Glauber dynamics of the three-state Potts model on the ruby lattice 3.4.6.4

Every site of the ruby lattice 3.4.6.4 (each site has 2 hexagon bonds and 2 triangle bonds) has a colour a, b or c. A configuration's weight has a factor 10/9 per hexagon bond with equal colours and 3 per triangle bond with equal colours. At rate 1 each site is redrawn given the rest. Bound the generator's least nonzero decay rate Δ, for all large periodic systems whose sides are multiples of 6 cells.

All bounds and ranges are rounded outwards (lower limits down, upper ones up). The percentage width comes from the printed bounds.

Dobrushin's bound. A one-site difference between two coupled copies heals at rate 1. It spreads to a neighbour no faster than its influence, the total variation by which it changes that neighbour's law. So Δ ≥ 1 − Σ influence. Throughout, outside neighbours are treated as independent, even if shared or adjacent, which only adds cases. A site's law, as one neighbour (the partner) changes, with one row for each value of its odds, up to symmetry:
other neighbours | odds a:b:c without the partner | odds if the partner is a, b, c | influence (decimals rounded up)
hexagon bond:
hexagon a, triangle bc | 10:27:27 | 100:243:243, 10:30:27, 10:27:30 | 3/67
hexagon a, triangle bb | 10:81:9 | 100:729:81, 10:90:9, 10:81:10 | 0.0246
hexagon a, triangle ab | 10:9:3 | 100:81:27, 10:10:3, 30:27:10 | 55/1196
hexagon a, triangle aa | 10:1:1 | 100:9:9, 90:10:9, 90:9:10 | 140/6431
triangle bond:
hexagon ab, triangle c | 10:10:27 | 30:10:27, 10:30:27, 10:10:81 | 2700/6767
hexagon ab, triangle a | 30:10:9 | 90:10:9, 10:10:3, 30:10:27 | 980/2507
hexagon aa, triangle b | 100:243:81 | 100:81:27, 100:729:81, 100:243:243 | 2997/7280
hexagon aa, triangle a | 100:27:27 | 100:9:9, 100:81:27, 100:27:81 | 1125/3068
With the largest influences rounded up, 1 − (2·55/1196 + 2·0.4117) gives Δ ≥ 0.0846.

Pairs. Minus the generator is a sum H of projectors hₓ = 1 − (conditional average over site x), which commute unless adjacent, so H² ≥ H + Σ{h,h′} over bonds. Also {h,h′} ≥ −c(h + h′), with c the two sites' maximal correlation given the rest. The largest distinct values:
bond | their odds without each other | joint weights | c²
hexagon | 10:9:3, 10:9:3 | [[1000,810,270], [810,810,243], [270,243,90]] | 0.002087
hexagon | 10:9:3, 9:10:3 | [[100,100,30], [81,100,27], [27,30,10]] | 0.002086
hexagon | 10:9:3, 27:27:10 | [[900,810,300], [729,810,270], [243,243,100]] | 0.002045
hexagon | 10:27:27, 10:27:27 | [[1000,2430,2430], [2430,7290,6561], [2430,6561,7290]] | 9/4489
triangle | 100:243:81, 100:243:81 | [[10000,8100,2700], [8100,59049,6561], [2700,6561,6561]] | 0.1624
triangle | 100:243:81, 10:27:10 | [[3000,2700,1000], [2430,19683,2430], [810,2187,2430]] | 0.1599
triangle | 100:243:81, 81:243:100 | [[24300,24300,10000], [19683,177147,24300], [6561,19683,24300]] | 0.1588
triangle | 10:10:27, 10:10:27 | [[300,100,270], [100,300,270], [270,270,2187]] | 0.1592
So c ≤ 0.0457 on hexagon bonds and 0.403 on triangle bonds. Then 1 − (2·0.0457 + 2·0.403) gives Δ ≥ 0.1026.

Clusters. A semidefinite program shares the products in H² among the connected sets of k sites, so that each set's Σb{h,h′} + Σah is ≥ 0 for every boundary. Then Δ ≥ 1 − Σa, summed over the sets that contain a site.
k | shapes | boundary cases | Δ ≥ (each a constant) | Δ ≥ (each a depends on the neighbours) | unknowns in the latter | seconds
2 | 2 | 342 | 0.1027 | 0.160 | 108 | 0.5

Upper bound. Δ ≤ ⟨H²⟩/⟨H⟩ for any test function. Take Σεₓuₓ, with u = 1, 0, 0 on a, b, c and ε of one sign. With dₓ = hₓuₓ, the ratio is 1 + 2Σ_bonds Re(ε*ε′)⟨dd′⟩/Σ_sites |ε|²⟨d²⟩. Each average lies between its extremes over all boundary conditions of a surrounding patch:
patch | ⟨d²⟩ | ⟨dd′⟩ hexagon | ⟨dd′⟩ triangle | Δ ≤
8 sites (0.05 s) | 0.129 to 0.14 | −0.00318 to −0.0027 | −0.0509 to −0.0448 | 0.322
10 sites (0.07 s) | 0.131 to 0.138 | −0.00314 to −0.00273 | −0.0497 to −0.0459 | 0.296
12 sites (0.3 s) | 0.132 to 0.137 | −0.00304 to −0.0028 | −0.0479 to −0.0469 | 0.275
Per cell, the last is 1 + (−12·0.0028 − 12·0.0469)/(6·0.137). So 0.160 ≤ Δ ≤ 0.275, a width of 42% of the upper bound.